Temple's bound by hand for the lowest S level of charges −1, −1, +5 with masses 3, 2, ∞

Particles 1, 2 and 3 have charges −1, −1, +5 and masses 3, 2, ∞, and move in continuous space. With ħ = 1,
H = p₁²/6 + p₂²/4 − 5/r₁ − 5/r₂ + 1/r₁₂,
where r₁ and r₂ are measured from particle 3.
The S sector has L = 0 and even parity. Its continuum starts at E∞ = −37.5, the 1s energy of the pair (1, 3). Enclose its lowest level E₁ with a single exponential, relative to the binding energy B = E∞ − E₁.

Bounds are rounded outwards (lower ones down, upper ones up). Gaps and the final percentages come from the printed numbers.

The next level. Removing the positive term 1/r₁₂ lowers the first levels to −62.5 (1s1s) and −43.75 (1s2s), so, rounding down, E₂ ≥ −43.8. With no level in between, (H − E₁)(H + 43.8) ≥ 0, which is Temple's E₁ ≥ ⟨H⟩ − σ²/(−43.8 − ⟨H⟩) for a state with ⟨H⟩ < −43.8 and variance σ².

An uncorrelated function. Take φ = exp(−15r₁ − 9.5r₂), with θᵢ the angle at particle i:
Hφ/φ = −60.0625 − 0.25/r₂ + 1/r₁₂.
Here ⟨1/r₂⟩ = 9.5 and ⟨1/r₁₂⟩ ≈ 7.19713, so ⟨H⟩ ≈ −60.06250 − 2.37500 + 7.19713 = −55.24037, which rounds up to −55.240. Also ⟨1/r₁₂²⟩ ≈ 89.2965, ⟨1/r₂²⟩ = 180.5 and ⟨1/(r₂r₁₂)⟩ = 427785/4802. The covariances of 1/r₂ and 1/r₁₂ are
[90.3, 20.7; 20.7, 37.5].
Weighted by the coefficients in Hφ/φ, the diagonal gives 5.64 + 37.50 and the cross terms −10.35, so σ² ≈ 32.8. Subtracting 32.8/11.44 gives −58.11 ≤ E₁ ≤ −55.240.

A correlated function. Take φ = exp(−15r₁ − 10r₂ + 0.85r₁₂):
Hφ/φ ≈ −62.8010 + 7/(24r₁₂) + 4.25 cos θ₁ + 4.25 cos θ₂.
Here ⟨1/r₁₂⟩ ≈ 6.8016, ⟨cos θ₁⟩ ≈ 0.51011 and ⟨cos θ₂⟩ ≈ 0.76516, so ⟨H⟩ ≈ −62.8010 + 1.9838 + 2.1680 + 3.2519 = −55.3973, which rounds up to −55.397. The covariances of 1/r₁₂, cos θ₁ and cos θ₂ are
[32.6, −0.457, −0.685; −0.457, 0.244, −0.0457; −0.685, −0.0457, 0.122].
Weighted by the coefficients in Hφ/φ, the diagonal gives 2.77 + 4.41 + 2.20 and the cross terms −4.48, so σ² ≈ 4.90. Subtracting 4.90/11.597 gives −55.820 ≤ E₁ ≤ −55.397.

For scale, a separate calculation with 91 Hylleraas terms gives −55.464096 ≤ E₁ ≤ −55.464029, whose upper end gives B ≈ 18.0. These are several choices of exp(−αr₁ − βr₂ + γr₁₂), some tuned on a coarse grid:
choice | α, β, γ | E₁ ≤ | σ² | E₁ ≥ | gap/B
hydrogenic | 15, 10, 0 | −55.060 | 39.9 | −58.61 | 0.20
tuned for ⟨H⟩ at γ = 0 | 14.5, 9, 0 | −55.342 | 37.3 | −58.58 | 0.18
tuned for Temple at γ = 0 | 15, 9.5, 0 | −55.240 | 32.8 | −58.11 | 0.16
tuned for ⟨H⟩ | 15, 9.5, 0.65 | −55.431 | 7.10 | −56.042 | 0.034
tuned for Temple | 15, 10, 0.85 | −55.397 | 4.90 | −55.820 | 0.024
exact cusps | 15, 10, 1.2 | −55.358 | 9.78 | −56.205 | 0.047

One more term, ψ = (1 + t f) exp(−15r₁ − 10r₂ + 0.85r₁₂), with t chosen for the lower bound:
f | t | E₁ ≤ | σ² | E₁ ≥ | gap/B
r₁₂² | −0.53 | −55.366 | 4.41 | −55.748 | 0.021
r₁r₂ cos θ₃ | 1.9 | −55.421 | 2.662 | −55.651 | 0.013
r₂ | 0.098 | −55.410 | 4.58 | −55.805 | 0.022
r₂² | 1.3 | −55.423 | 4.15 | −55.781 | 0.020
The table leaves out f = r₁₂, (r₁ − r₂)², r₁r₂, r₁ and (r₁₂ − r₂), each of which removes under 3% of the lower bound's error. For f = r₁r₂ cos θ₃, in Lehmann's form, E₁ ≥ −43.8 + ‖(H + 43.8)ψ‖²/⟨ψ|H + 43.8|ψ⟩ ≈ −43.8 − (139.40 − 1.9596t + 0.44315t²)/(11.597 + 0.0070986t − 0.0074442t²), which at t = 1.9 is at least −55.651.

Measured from −55.464029, that function's upper bound is 0.24% of B higher and its lower bound 1.0% lower, against 39% without repulsion.